Casimir bounds for V₈ as a pair of butterflies linked at the bodies

All 8 sites are V⁴⁺ (s = 1/2). H = Σ J Sᵢ·Sⱼ over 12 bonds (model values, cm⁻¹):
J = 200 on 1–3, 1–4, 2–3, 2–4, 5–7, 5–8, 6–7, 6–8
J = 100 on 1–2, 5–6
J = 40 on 1–5, 2–6
Bound E₀, the lowest of its 256 energies, by splitting H into solvable pieces.

Bounds are rounded outwards (lower ones down, upper ones up). Gaps, the slack and its shares come from the printed numbers.

If H is a sum of pieces, E₀ is at least the sum of their lowest eigenvalues. S(A) sums the spins on the sites A, so S(A)² = Σ s(s+1) + 2Σ Sᵢ·Sⱼ. Two such spins of sizes a and b, coupled to c (written a ⊗ b → c), have S(A)·S(B) = [c(c+1) − a(a+1) − b(b+1)]/2. Images are under the 16 symmetries generated by (7 8), (3 4), (1 2)(5 6) and (1 5)(2 6)(3 7)(4 8).

Minimizing each bond, E₀ ≥ −2×100×(1/2)×(1/2 + 1) − 8×200×(1/2)×(1/2 + 1) − 2×40×(1/2)×(1/2 + 1) = −1410. That would need S₁·S(2,3,4,5) = −4×0.75 = −3, below its minimum −1.5.

A star is a site with some of its neighbours. A linear program shares the couplings among stars:
  20 S₁·S(2,3,4,5) ≥ −20×(1/2)×(2 + 1) = −30; likewise S₂·S(1,3,4,6), S₅·S(1,6,7,8) and S₆·S(2,5,7,8)
  30 S₁·S(2,3,4) ≥ −30×(1/2)×(3/2 + 1) = −37.5; likewise S₂·S(1,3,4), S₅·S(6,7,8) and S₆·S(5,7,8)
  150 S₁·S(3,4) ≥ −150×(1/2)×(1 + 1) = −150; likewise S₂·S(3,4), S₅·S(7,8) and S₆·S(7,8)
Pairs in several pieces get their full J: 2×30 + 2×20 = 100 on 1–2; 150 + 30 + 20 = 200 on 1–3; 2×20 = 40 on 1–5 (and pairs equivalent by symmetry). So E₀ ≥ −4×30 − 4×37.5 − 4×150 = −870. No weights do better: ⟨Sᵢ·Sⱼ⟩ = −0.25 on 1–2, 1–5, 2–6, 5–6; −0.5 on 1–3, 1–4, 2–3, 2–4, 5–7, 5–8, 6–7, 6–8 obeys all such inequalities at this energy. But it makes S(1,2,3)² = 2.25 + 2×(−0.25 − 2×0.5) = −0.25, below its minimum 0.75.

Adding triangles:
  20 S₁·S(3,4,5) ≥ −20×(1/2)×(3/2 + 1) = −25; likewise S₂·S(3,4,6), S₅·S(1,7,8) and S₆·S(2,7,8)
  130 S₁·S(3,4) ≥ −130×(1/2)×(1 + 1) = −130; likewise S₂·S(3,4), S₅·S(7,8) and S₆·S(7,8)
  25 S(1,2,3)² ≥ 25×(1/2)×(3/2) = 18.75; likewise S(1,2,4)², S(5,6,7)² and S(5,6,8)²
Pairs in several pieces get their full J: 2×50 = 100 on 1–2; 130 + 50 + 20 = 200 on 1–3; 2×20 = 40 on 1–5 (and pairs equivalent by symmetry). Subtract the squares' s(s+1) terms, 300×0.75 = 225. So E₀ ≥ −4×25 − 4×130 + 4×18.75 − 225 = −770. Bicliques such as S(1,2)·S(3,4) gain nothing.

Any state's mean energy bounds E₀ from above. A collinear state with 3, 4, 5, 6 down frustrates 1–2, 5–6 and gives −8×50 − 2×10 + 2×25 = −370. In a coupled state Sᵢ acts as gᵢS(A) (projection theorem), with g = 1 at first. Joining A to B adds the energy K times the product S(A)·S(B), where K = Σ J gᵢgⱼ over the bonds between them:
  Align S(1,2) to 1: g = 1/2, inner bonds 100×0.25 = 25.
  Align S(3,4) to 1: g = 1/2.
  Align S(5,6) to 1: g = 1/2, inner bonds 100×0.25 = 25.
  Align S(7,8) to 1: g = 1/2.
  S(1,2) with S(3,4), 1 ⊗ 1 → 0: product (0 − 2 − 2)/2 = −2, K = 4×200×(1/2)×(1/2) = 200, energy −400.
  S(5,6) with S(7,8), 1 ⊗ 1 → 0: product (0 − 2 − 2)/2 = −2, K = 4×200×(1/2)×(1/2) = 200, energy −400.
So E₀ ≤ 2×25 − 2×400 = −750, with S = 0.

method | certified E₀ | relative gap to −751.632
12 bonds | ≥ −1410.00 | 88%
+ 48 stars | ≥ −870.00 | 16%
+ 4 triangles | ≥ −770.00 | 2.4%
+ 3 bicliques | ≥ −770.00 | 2.4%
+ mixtures of S(A)², S(B)², S(A)·S(B) (<0.1 s) | ≥ −770.00 | 2.4%
SDP, ⟨O†O⟩ ≥ 0 for O linear in the spins (7 moments, <0.1 s) | ≥ −1110.01 | 48%
SDP, O quadratic (38 moments, <0.1 s) | ≥ −751.634 | <0.001%
collinear | ≤ −370.00 | 51%
coupled | ≤ −750.00 | 0.22%
diagonalization (blocks ≤ 28, <0.1 s) | −751.633 to −751.632 | 0

Uncertified ⟨Sᵢ·Sⱼ⟩, averaged over images, in the ground state (coupled state in brackets): 0.250 (0.250) on 1–2, −0.499 (−0.500) on 1–3, −0.042 (0.000) on 1–5. The last split's slack, −751.632 + 770 = 18.368, divides among its pieces by how far their means in that state (from unrounded correlations) exceed their minima:
piece | mean | minimum | share with images
20 S₁·S(3,4,5) | −20.79 | −25 | 92%
130 S₁·S(3,4) | −129.71 | −130 | 6%
25 S(1,2,3)² | 18.840 | 18.75 | 2%

Diagonalization finds S = 0 for the ground state. It puts other total spins, led by 1, above −565.69, so at least 185.942 cm⁻¹ higher.